Onsager's lower bound for Bi²⁹⁺

Bi²⁹⁺ (xenon-like bismuth) has 54 electrons and a fixed nucleus, with H = Σᵢ(−½∇ᵢ² − 83/rᵢ) + W (continuum, nonrelativistic, atomic units), where W sums 1/rᵢⱼ over 1431 pairs. Bound its lowest energy E by replacing W with a one-electron potential.

Bounds are rounded outwards (lower ones down, upper ones up). Gaps and percentages come from the printed numbers.

The Hartree–Fock determinant [Kr] 4d¹⁰ 4f⁸ ⁷F gives E ≤ −19696. Its repulsion, 5543, is a spherical Hartree energy of 5874 less X = 331 for exchange and self-interaction. Dropping W leaves hydrogenic shells with 2, 8, 18 and 26 electrons, so E ≥ −83²(2/2 + 8/8 + 18/18 + 26/32) ≥ −26265.

Smear each electron into a unit cloud ∝ exp(−|x − xᵢ|²/s²). By Newton's theorem two clouds repel by at most 1/rᵢⱼ, and the 54 clouds minus any screening charge σ have positive Coulomb energy, a square that we drop. If σ is a sum of Gaussians with charges q and radii a,

W ≥ Σᵢu(rᵢ) − D,  u(r) = Σq erf(r/√(a² + s²))/r − 1/(√(2π)s),  D = ΣΣqq′/√(π(a² + a′²)).

The electrons are now independent, so E is at least the sum of the 54 lowest levels of −½∇² − 83/r + u, less D. One Gaussian, with q = 46.7, a = 0.17 and s = 0.049, makes u = 46.7 erf(r/√0.031301)/r − 1/(0.049√(2π)) and D = 46.7²/(0.17√(2π)) ≤ 5117.94. Sturm counts bound the levels from below, per electron: 1s² −3156.17, 2s² −589.42, 2p⁶ −584.50, 3s² −166.90, 3p⁶ −159.90, 3d¹⁰ −144.15, 4s² −75.54, 4p⁶ −71.92, 4d¹⁰ −64.28, 4f⁸ −51.94, so E ≥ −15373.80 − 5117.94 ≥ −20492.

Mean radii run from 0.018 to 0.40, so let each electron take, at each r, the allowed s that makes u largest. Each row refits the parameters (the first four rows start from the later ones), and its gap is measured from −19696.

Gaussians in σ | total charge | allowed widths | E ≥ | gap | gap/X | seconds
1 | 46.7 | 0.049 | −20492 | 796 | 2.40 | 0.4
3 | 54.3 | 0.041 | −20266 | 570 | 1.72 | 0.4
4 | 54 | 0.025, 0.074 | −20096 | 400 | 1.21 | 0.4
4 | 54.01 | 0.02, 0.045, 0.1 | −20051 | 355 | 1.07 | 0.5
1 | 44.4 | all | −20341 | 645 | 1.95 | 0.2
2 | 52.1 | all | −20039 | 343 | 1.04 | 0.3
3 | 53.8 | all | −20013 | 317 | 0.958 | 0.8
4 | 53.7 | all | −20011 | 315 | 0.952 | 1

Of the first row's gap, more Gaussians alone remove 28%, free widths alone 19%, and both 60%.

With the single width 0.041, (q, a) = (4.9, 0.051), (16.5, 0.11), (32.9, 0.33) gives D ≤ 5541.86 and, per electron, the lower bounds 1s² −3103.96, 2s² −562.97, 2p⁶ −551.83, 3s² −164.56, 3p⁶ −156.69, 3d¹⁰ −138.95, 4s² −66.39, 4p⁶ −62.69, 4d¹⁰ −55.16, 4f⁸ −44.98, so E ≥ −14723.96 − 5541.86 ≥ −20266.

The last row's (q, a) = (1.6, 0.017), (6.3, 0.05), (15.6, 0.13), (30.2, 0.33) gives D ≤ 5759.58 (the unrounded sum of self-energies near 60.1, 317, 747, 1103 and cross terms near 215, 215, 165, 796, 643, 1499). At a few radii, with one term for each Gaussian and the smeared electron's self-energy last, adding the terms as rounded:

r | best s | u(r) | screened charge 83 − ru
0.01 | 0.012 | 81 + 137 + 135 + 103 − 33 = 423 | 78.8
0.02 | 0.015 | 63 + 130 + 133 + 103 − 27 = 402 | 75.0
0.05 | 0.024 | 31.5 + 100.5 + 127.1 + 102.2 − 16.6 = 344.7 | 65.8
0.1 | 0.038 | 16.0 + 61.5 + 109.8 + 99.6 − 10.5 = 276.4 | 55.4
0.2 | 0.064 | 8.0 + 31.5 + 74.0 + 90.6 − 6.2 = 197.9 | 43.4
0.5 | 0.15 | 3.20 + 12.60 + 31.19 + 57.31 − 2.66 = 101.64 | 32.2
1 | 0.39 | 1.60 + 6.30 + 15.59 + 30.03 − 1.02 = 52.50 | 30.5

Its lowest levels, beside those of the bare nucleus:

subshell | electrons | −83²/2n² | level ≥ | running sum
1s | 2 | −3445 | −3039.01 | −6078.02
2s | 2 | −861 | −548.19 | −7174.40
2p | 6 | −861 | −531.02 | −10360.52
3s | 2 | −383 | −159.95 | −10680.42
3p | 6 | −383 | −151.56 | −11589.78
3d | 10 | −383 | −135.60 | −12945.78
4s | 2 | −215 | −61.65 | −13069.08
4p | 6 | −215 | −57.82 | −13416.00
4d | 10 | −215 | −50.66 | −13922.60
4f | 8 | −215 | −41.01 | −14250.68

So E ≥ −14250.68 − 5759.58 ≥ −20011, and the gap of 315 is 1.6% of the upper bound's size and 5.7% of the repulsion. Deleting each Gaussian in turn, without refitting, costs 55, 379, 932 and 1202.

Evaluating each step in the determinant splits the gap (uncertified):

source | first row | last row
smearing | 348 | 137
square: clouds about their spherical mean | 226 | 174
square: that mean minus σ | 188 | 1
the rest: orbital relaxation, mesh and rounding | 34 | 3

The hole energy, u minus the potential of σ, stands in for exchange. Per electron:

orbital | ⟨r⟩ | s there | exchange | hole energy | ratio
1s | 0.018 | 0.014 | −29.1 | −44.6 | 1.5
2s | 0.077 | 0.031 | −12.1 | −21.0 | 1.7
2p | 0.065 | 0.028 | −12.0 | −23.3 | 1.9
3s | 0.19 | 0.061 | −6.05 | −11.0 | 1.8
3p | 0.18 | 0.059 | −5.91 | −11.6 | 2.0
3d | 0.16 | 0.053 | −5.76 | −12.2 | 2.1
4s | 0.40 | 0.12 | −3.15 | −5.79 | 1.8
4p | 0.40 | 0.12 | −2.99 | −5.86 | 2.0
4d | 0.40 | 0.12 | −2.69 | −5.85 | 2.2
4f | 0.38 | 0.11 | −2.57 | −5.77 | 2.2

Summed over the determinant's electrons, hole energies overshoot exchange by 31, 86, 108 and 80 in shells n = 1, 2, 3 and 4. The gap is 8.0 times the 4f orbital's binding energy, 39.4, far too coarse for ionization energies.